Model of an ion on its first red and second blue sidebands with a Stark term: which of two sectors lies lower

A doublet (σz = ±1, σ₊ = σ₋† = |↑⟩⟨↓|) couples to an untruncated oscillator a. In units of a's quantum,
H = a†a + 0.1σz + 0.5σz a†a + 0.4(aσ₊ + a†σ₋) + 0.25(a†²σ₊ + a²σ₋).
E₁ is the lowest energy among the states that H connects to |0,↓⟩ (no quanta), and E₂ the same for |0,↑⟩. Enclose E₂ − E₁.

Bounds are rounded outwards (lower ones down, upper ones up), and pivots are rounded down. Gaps come from the printed numbers.

First sector. aσ₊ annihilates |0,↓⟩, and a†²σ₊ and a†σ₋ alternately generate |0,↓⟩, |2,↑⟩, |3,↓⟩, |5,↑⟩, |6,↓⟩, …. In this chain d(n) = ⟨n|H|n⟩ and β(n) = ⟨n−1|H|n⟩², counting sites from 0.
|3j,↓⟩: d(2j) = 3j − 0.1 − 0.5(3j) = 1.5j − 0.1, β(2j) = 0.16(3j).
|3j+2,↑⟩: d(2j+1) = (3j+2) + 0.1 + 0.5(3j+2) = 4.5j + 3.1, β(2j+1) = 0.0625(3j+2)(3j+1).
Thus d = −0.1, 3.1, 1.4, 7.6, 2.9, 12.1, 4.4, 16.6, … and β = 0, 0.125, 0.48, 1.25, 0.96, 3.5, 1.44, 6.875, ….

Second sector. a²σ₋ annihilates |0,↑⟩, and a†σ₋ and a†²σ₊ alternately generate |0,↑⟩, |1,↓⟩, |3,↑⟩, |4,↓⟩, |6,↑⟩, ….
|3j,↑⟩: d(2j) = 3j + 0.1 + 0.5(3j) = 4.5j + 0.1, β(2j) = 0.0625(3j)(3j−1).
|3j+1,↓⟩: d(2j+1) = (3j+1) − 0.1 − 0.5(3j+1) = 1.5j + 0.4, β(2j+1) = 0.16(3j+1).
Thus d = 0.1, 0.4, 4.6, 1.9, 9.1, 3.4, 13.6, 4.9, … and β = 0, 0.16, 0.375, 0.64, 1.875, 1.12, 4.5, 1.6, ….

In the second sector, ψ = (20, −15, 2, −1) has Σψ² = 630 and Σdψ² = 40 + 90 + 18.4 + 1.9 = 150.3, and the links subtract 2(300√0.16 + 30√0.375 + 2√0.64) ≥ 279.94, so ⟨H⟩ ≤ (150.3 − 279.94)/630 ≤ −0.205. For any weight q > 0, a link can lower the energy by at most qψ(n)² + (β/q)ψ(n−1)², by a completed square. So H ≥ diag R, with R(n) = d(n) − q(n) − β(n+1)/q(n+1) and q(0) = 0. In the first sector, q(2j) = 0.4(3j) and q(2j+1) = 1.25(3j+2) give
R(2j) = 1.5j − 0.1 − 0.4(3j) − 0.05(3j+1) = 0.15j − 0.15,
R(2j+1) = 4.5j + 3.1 − 1.25(3j+2) − 0.4 = 0.75j + 0.2.
Beyond site 3, R(n) ≥ R(4) = 0.15 ≥ x = −0.145, so there the pivots of H − x, eliminated inwards by p(n) = d(n) − x − β(n+1)/p(n+1), are at least q(n). From q(4) = 2.4, rounding down:
p(3): 7.745 − 0.96/2.4 → 7.345
p(2): 1.545 − 1.25/7.345 → 1.374
p(1): 3.245 − 0.48/1.374 → 2.895
p(0): 0.045 − 0.125/2.895 → 0.001
All are positive, so E₁ ≥ −0.145 > −0.205 ≥ E₂.

Conversely, for E₁, ψ = (50, −6, 3) has Σψ² = 2545 and Σdψ² = −250 + 111.6 + 12.6 = −125.8, and the links subtract 2(300√0.125 + 18√0.48) ≥ 237, so ⟨H⟩ ≤ (−125.8 − 237)/2545 ≤ −0.142. For E₂, q(2j) = 1.25(3j) and q(2j+1) = 0.4(3j+1) give
R(2j) = 4.5j + 0.1 − 1.25(3j) − 0.4 = 0.75j − 0.3,
R(2j+1) = 1.5j + 0.4 − 0.4(3j+1) − 0.05(3j+2) = 0.15j − 0.1.
Beyond site 3, R(n) ≥ R(5) = 0.2 ≥ x = −0.208, and from q(4) = 7.5:
p(3): 2.108 − 1.875/7.5 → 1.858
p(2): 4.808 − 0.64/1.858 → 4.463
p(1): 0.608 − 0.375/4.463 → 0.523
p(0): 0.308 − 0.16/0.523 → 0.002
Hence 0.06 ≤ E₁ − E₂ ≤ −0.142 + 0.208 = 0.066.

With more digits, and the two gaps' sum relative to the splitting of about 0.0631:
last site kept | E₁ | E₂ | both gaps/splitting | decided | time
1 | [−0.1440, −0.1385] | [−0.213, −0.177] | 0.66 | yes | 5 ms
2 | [−0.14332, −0.14264] | [−0.2068, −0.2041] | 0.054 | yes | 6 ms
3 | [−0.143199, −0.143166] | [−0.20635, −0.20606] | 0.0051 | yes | 6 ms
4 | [−0.1431952, −0.1431916] | [−0.206293, −0.206281] | 2.5e-4 | yes | 5 ms
5 | [−0.14319455, −0.14319444] | [−0.2062915, −0.2062903] | 2.1e-5 | yes | 6 ms
So −0.0630971 ≤ E₂ − E₁ ≤ −0.0630957 from the last row, against 0.2 without the coupling. The last row's upper states have ⟨a†a⟩ ≈ 0.0410 and ⟨σz⟩ ≈ −0.971, against ⟨a†a⟩ ≈ 0.392 and ⟨σz⟩ ≈ 0.264 (uncertified).

With the couplings scaled by λ:
λ | E₂ − E₁
0.25 | [0.171, 0.172]
0.5 | [0.105, 0.106]
0.75 | [0.0241, 0.0242]
1 | [−0.0631, −0.0630]
1.25 | [−0.152, −0.151]
1.5 | [−0.235, −0.234]
2 | [−0.330, −0.329]
Both levels are continuous in λ, so they cross between λ = 0.75 and 1.